An SU(N) antiferromagnet on a graph of eight sites and ten bonds

Each site has one of N colours A, B, …, and Pᵢⱼ swaps two sites. Enclose the lowest eigenvalue E₀ of
  (a) H = 3P₁₂ + 2P₁₃ + 2P₂₄ + P₃₄ + 2P₃₅ + 2P₄₆ + 3P₄₇ + 2P₅₇ + 3P₆₈ + P₇₈, with N = 3
  (b) H = P₁₂ + 3P₁₃ + 3P₂₄ + 2P₃₄ + 2P₃₅ + 3P₄₆ + 2P₄₇ + 2P₅₇ + P₆₈ + 3P₇₈, with N = 3
  (c) H = 4P₁₂ + P₁₃ + 3P₂₄ + 4P₃₄ + P₃₅ + 3P₄₆ + 4P₄₇ + P₅₇ + 4P₆₈ + P₇₈, with N = 3

Bounds are rounded outwards (lower ones down, upper ones up). Percentages come from the rounded numbers as printed.

(a) Each swap is ±1, so E₀ ≥ −21. A group of sites is classified by Young diagrams of at most N rows, written by their row lengths. The sum of the swaps of a new site with the group equals the content of the new box, its column minus its row (Jucys and Murphy). Too few colours forbid the lowest contents. The swaps of two new sites with a group add up to their two contents minus their own swap, which must be 1 if their boxes share a row and −1 if they share a column. Split H into the left sides of
  (1/2)(P₁₂ + P₁₃ + P₂₄ + P₃₄) ≥ −1: adding 1 and 4 to {2, 3} gives at least 1 − 2 − 1 from (1, 1), −1 + 0 − 1 from (2)
  (1/2)(P₃₄ + P₃₅ + P₄₇ + P₅₇) ≥ −1: adding 3 and 7 to {4, 5} gives at least 1 − 2 − 1 from (1, 1), −1 + 0 − 1 from (2)
  (1/2)(P₄₆ + P₄₇ + P₆₈ + P₇₈) ≥ −1: adding 4 and 8 to {6, 7} gives at least 1 − 2 − 1 from (1, 1), −1 + 0 − 1 from (2)
  (3/2)(P₂₄ + P₄₆ + P₄₇) ≥ −3: site 4's box has content at least 1 − N = −2
  (1/2)(P₄₇ + P₅₇ + P₇₈) ≥ −1: site 7's box has content at least −2
  (5/2)P₁₂ + (3/2)P₁₃ + (3/2)P₃₅ + P₅₇ + (5/2)P₆₈ ≥ −9
The shared terms add up: 5/2 + 1/2 = 3 for P₁₂, P₆₈; 3/2 + 1/2 = 2 for P₁₃, P₃₅; 1 + 1/2 + 1/2 = 2 for P₅₇; 1/2 + 3/2 = 2 for P₂₄, P₄₆; 1/2 + 1/2 = 1 for P₃₄, P₇₈; 1/2 + 1/2 + 3/2 + 1/2 = 3 for P₄₇. So E₀ ≥ −16.

For an upper bound, take the antisymmetric states of colours ABC on sites 1, 2 and 3; ABC on sites 4, 5 and 7; AB on sites 6 and 8. A swap is −1 within a group, and between groups its mean is the chance that the two colours agree. So ⟨H⟩ = 3·(−1) + 2·(−1) + 2·(1/3) + 1/3 + 2·(1/3) + 2·(1/3) + 3·(−1) + 2·(−1) + 3·(−1) + 1/3 = −31/3 ≤ −10.3333.

Hence −16 ≤ E₀ ≤ −10.3333, a gap of 33% of the trial energy's depth below the spectrum's mean (at 7). Numerically (uncertified) E₀ ≈ −12.7547, so the lower bound has 57% of the slack.

(b) Each swap is ±1, so E₀ ≥ −22. Split H into the left sides of
  P₁₂ + P₁₃ + P₂₄ + P₃₄ ≥ −2: adding 1 and 4 to {2, 3} gives at least 1 − 2 − 1 from (1, 1), −1 + 0 − 1 from (2)
  P₄₆ + P₄₇ + P₆₈ + P₇₈ ≥ −2: adding 4 and 8 to {6, 7} gives at least 1 − 2 − 1 from (1, 1), −1 + 0 − 1 from (2)
  P₂₄ + P₃₄ + P₄₆ ≥ −2: site 4's box has content at least −2
  P₂₄ + P₄₆ + P₄₇ ≥ −2: site 4's box has content at least −2
  2P₁₃ + 2P₃₅ + 2P₅₇ + 2P₇₈ ≥ −8
Here 2 + 1 = 3 for P₁₃, P₇₈; 1 + 1 + 1 = 3 for P₂₄, P₄₆; 1 + 1 = 2 for P₃₄, P₄₇. So E₀ ≥ −16.

For an upper bound, take the antisymmetric states of colours AC on sites 1 and 3; ABC on sites 2, 4 and 6; ABC on sites 5, 7 and 8. So ⟨H⟩ = 1/3 + 3·(−1) + 3·(−1) + 2·(1/3) + 2·(1/3) + 3·(−1) + 2·(1/3) + 2·(−1) + 1/3 + 3·(−1) = −34/3 ≤ −11.3333.

Hence −16 ≤ E₀ ≤ −11.3333, a gap of 25% of the trial energy's depth below the spectrum's mean (at 22/3). Numerically E₀ ≈ −13.0780, so the lower bound has 63% of the slack.

(c) Each swap is ±1, so E₀ ≥ −26. Split H into the left sides of
  P₁₂ + P₁₃ + P₂₄ + P₃₄ ≥ −2: adding 1 and 4 to {2, 3} gives at least 1 − 2 − 1 from (1, 1), −1 + 0 − 1 from (2)
  P₃₄ + P₃₅ + P₄₇ + P₅₇ ≥ −2: adding 3 and 7 to {4, 5} gives at least 1 − 2 − 1 from (1, 1), −1 + 0 − 1 from (2)
  P₄₆ + P₄₇ + P₆₈ + P₇₈ ≥ −2: adding 4 and 8 to {6, 7} gives at least 1 − 2 − 1 from (1, 1), −1 + 0 − 1 from (2)
  2(P₂₄ + P₃₄ + P₄₆ + P₄₇) ≥ −4: site 4's box has content at least −2
  3P₁₂ + 3P₆₈ ≥ −6
Here 3 + 1 = 4 for P₁₂, P₆₈; 1 + 2 = 3 for P₂₄, P₄₆; 1 + 1 + 2 = 4 for P₃₄, P₄₇. So E₀ ≥ −16.

For an upper bound, take the antisymmetric states of colours AB on sites 1 and 2; ABC on sites 3, 4 and 7; B on site 5; BC on sites 6 and 8. So ⟨H⟩ = 4·(−1) + 1/3 + 3·(1/3) + 4·(−1) + 1/3 + 3·(1/3) + 4·(−1) + 1/3 + 4·(−1) + 1/3 = −38/3 ≤ −12.6666.

Hence −16 ≤ E₀ ≤ −12.6666, a gap of 16% of the trial energy's depth below the spectrum's mean (at 26/3). Numerically E₀ ≈ −14.5091, so the upper bound has 55% of the slack.